Three polarized electrons on a sphere around a monopole

Three polarized electrons move on a continuous sphere of radius R = 8 bohr, pierced evenly by seven flux quanta (all Landau levels, no Zeeman term). In units of R and ħ²/mR², and with kinetic momenta π, H = Σ½πᵢ² + ΣV over three pairs, with V = 8/r along the chord r. E is the lowest level with L = 11/2.

Bounds are rounded outwards (lower ones down, upper ones up). Gaps come from the printed numbers.

Shells l = 7/2, 9/2, 11/2, 13/2, … have energies 1.75, 6.25, 11.75, 18.25, … This symmetry first occurs in the configuration (7/2)³, and has 1, 3, 4, 4, 1, 8, 3, … multiplets at kinetic energies 5.25, 9.75, 14.25, 15.25, 18.75, 19.75, 21.75, … So r ≤ 2 gives E ≥ 5.25 + 3 × 4 = 17.25.

In Legendre polynomials 1/r = ΣPₖ and r = 4/3 − (4/5)P₁ − (4/21)P₂ − (4/45)P₃ − (4/77)P₄ − … By exchange symmetry and angular momentum J, that state and the first of some other symmetries have these numbers of pairs.
pair | J | ⟨1/r⟩ = ⟨P₀⟩ + ⟨P₁⟩ + … | ⟨r⟩ | L = 11/2 | L = 9/2 | L = 7/2 | L = 15/2
(7/2)², antisymmetric | 0 | 1 − 7/9 + 7/15 − 7/33 + 7/99 + … = 8/15 | 32/17 | 0 | 0 | 3/4 | 0
(7/2)², antisymmetric | 2 | 1 − 17/27 + 49/225 − 1/99 − 7/297 + … ≈ 0.56218 | 1.7974 | 5/6 | 13/42 | 5/12 | 0
(7/2)², antisymmetric | 4 | 1 − 23/81 − 7/45 + 101/1089 + 7/891 + … ≈ 0.65303 | 1.5817 | 13/22 | 150/77 | 3/4 | 15/22
(7/2)², antisymmetric | 6 | 1 + 7/27 − 7/45 − 119/1089 − 7/297 + … ≈ 0.96878 | 1.1666 | 52/33 | 49/66 | 13/12 | 51/22
For L = 11/2, first order is 5.25 + 8 × (0.4685 + 0.3859 + 1.5266), so E ≤ 24.298. Bazley's V ≥ Π(ΠV⁻¹Π)⁻¹Π, with Π projecting on this configuration, puts 1/⟨r⟩ for ⟨1/r⟩, giving 5.25 + 8 × (0.4636 + 0.3736 + 1.3507) ≈ 22.753, but the untouched levels start at 9.75, so only that much is proved.

Projecting V + c on all products under a kinetic cut leaves the others above cut − 3c. For example 1/(V + 10.9) ≈ 0.0569 − 0.0158P₁ − 0.00915P₂ − 0.00594P₃ − … Against Rayleigh–Ritz there, relative to the Coulomb shift 17.6:
cut | multiplets | c | lower | upper | gap | time
15.25 | 8 | 0 | 15.250 | 22.962 | 44% | 20 ms
21.75 | 21 | 0 | 21.750 | 22.855 | 6.3% | 70 ms
29.75 | 44 | 2.3 | 22.8411 | 22.8496 | 0.048% | 0.16 s
39.25 | 90 | 5.4 | 22.8433 | 22.8475 | 0.024% | 0.40 s
55.75 | 191 | 10.9 | 22.8446 | 22.8464 | 0.010% | 2.3 s
At the last cut c = 0 would give 22.8438. Altogether 22.8446 ≤ E ≤ 22.8464. In the trial state's main configurations, the projected (and trial) state has weight 0.820 (0.820) in (7/2)³, 0.149 (0.149) in (7/2)²(9/2), 0.023 (0.023) in (7/2)(9/2)², 0.007 (0.007) in (7/2)²(11/2) and 0.001 (0.001) in (7/2)(9/2)(11/2), and its pairs average P₁ ≈ −0.243 (−0.244), P₂ ≈ −0.054 (−0.054) and P₃ ≈ −0.040 (−0.040).

The same method encloses those other symmetries' lowest levels.
symmetry | first in | first order | lowest level | against E
L = 9/2 | (7/2)³ | 5.25 + 8 × (0.1740 + 1.2721 + 0.7192) ≈ 22.572 | [21.6364, 21.6377] | 1.2069 to 1.2100 below
L = 7/2 | (7/2)³ | 5.25 + 8 × (0.4000 + 0.2342 + 0.4898 + 1.0495) ≈ 22.638 | [21.6670, 21.6691] | 1.1755 to 1.1794 below
L = 15/2 | (7/2)³ | 5.25 + 8 × (0.4452 + 2.2458) ≈ 26.778 | [24.1833, 24.1859] | 1.3369 to 1.3413 above